Bounds on the magnetization curve of the spin-1/2 Heisenberg antiferromagnet on the anisotropic honeycomb lattice, J = (3/4, 1)

Spins 1/2 sit on the infinite anisotropic honeycomb lattice. Its 2D cell has two sites (A1, A2), and A2(−1,0) is A2 shifted by (−1,0) cells. Each cell's three bonds form two symmetry classes:
class 1, J₁ = 3/4: A1–A2, A1–A2(−1,0) (making chains)
class 2, J₂ = 1: A1–A2(0,−1) (making dimers)
H = Σ J Sᵢ·Sⱼ − h Σ Sᶻᵢ counts each bond once, with ħ = 1. Bound the ground-state energy per site e at every h ≥ 0, and the field h* at which all spins become polarized.

Decimal bounds and ranges are rounded outwards (lower ends down, upper ends up). Gaps come from the rounded bounds.

Let c₁, c₂ be the mean of ⟨S·S⟩ over each class, and m that of ⟨Sᶻ⟩. Then e = (3/4)c₁ + (1/2)c₂ − hm. A piece with total spin T has Tᶻ ≤ T, so any rising line under its levels, plotted against T, is an operator inequality in Tᶻ. Averaged over the piece's symmetry copies, it holds for these means in any state. S₁, S₂, … are a piece's spins as listed, and a sum of spins shares its letter with its quantum number.

The bond A1–A2 has levels −3/4, 1/4 at T = 0, 1, so c₁ ≥ max[−3/4, 2m − 3/4].
The bond A1–A2(0,−1) likewise gives c₂ ≥ max[−3/4, 2m − 3/4].
(a) On the three-arm star {A1, A2, A2(−1,0), A2(0,−1)}, K = S₂+S₃+S₄ and T = S₁+K give S₁·K = (1/2)T(T+1) − (1/2)K(K+1) − 3/8. Its lowest level for each T is −3/4, −5/4, 3/4 at T = 0, 1, 2, and Tᶻ averages to 4m. So
  2c₁ + c₂ ≥ max[−5/4, 8m − 13/4].

Minimizing e under these, with c₁ ≤ 1/4, c₂ ≤ 1/4 and |m| ≤ 1/2, gives a broken line:
h | optimal c₁, c₂ | optimal m | e ≥
0 to 1/4 | −1/4, −3/4 | 0 | −9/16
1/4 to 5/2 | −5/12, −5/12 | 1/6 | −25/48 − (1/6)h
above 5/2 | 1/4, 1/4 | 1/2 | 5/16 − (1/2)h
As e is concave in h, and its slope is at least −1/2, only the corners need proof, each by a positive combination of the inequalities:
  h = 0: e = (1/8)c₂ + (3/8)(2c₁ + c₂) ≥ −3/32 − 15/32 = −9/16
  h = 1/4: e = (1/8)(c₂ − 2m) + (3/8)(2c₁ + c₂) ≥ −3/32 − 15/32 = −9/16
  h = 5/2: e = (3/4)(c₁ − 2m) + (1/2)(c₂ − 2m) ≥ −9/16 − 3/8 = −15/16

Trial states give upper bounds. In the cone state the spins have azimuth 0° at A1, 180° at A2 in every cell, and one polar angle θ. So e ≤ −(5/16) sin²θ + (5/16) cos²θ − (1/2)h cos θ, which is least at cos θ = (2/5)h, up to 1.
State 1 has each class-2 bond at its lowest level with T = Tᶻ = 0: c₁ = 0, c₂ = −3/4 and m = 0, so e ≤ −3/8.
State 2 has all spins up: c₁ = 1/4, c₂ = 1/4 and m = 1/2, so e ≤ 5/16 − (1/2)h.

The pieces are added one at a time below. Gaps are relative to 0.375, the size of the trial energy at h = 0. The last column is what the inequalities allow once e is at most the trial energy, before that is rounded.
h | e ≥ from bonds | with (a) | e ≤ | gap | m over its saturated value
0 | −0.938 | −0.563 | −0.375 (state 1) | 50% | ≤ 0.45
0.5 | −0.938 | −0.605 | −0.375 (state 1) | 61% | ≤ 0.57
1 | −0.938 | −0.688 | −0.412 (cone) | 74% | ≤ 0.70
1.5 | −0.938 | −0.771 | −0.537 (cone) | 62% | ≤ 0.80
2 | −0.938 | −0.855 | −0.712 (cone) | 38% | 0.17 to 0.90

Above h = 5/2 the lower bound equals the polarized state's energy, so h* ≤ 5/2 = 2.5. The cone is lower than that state up to h = 5/2. So h* = 5/2 exactly.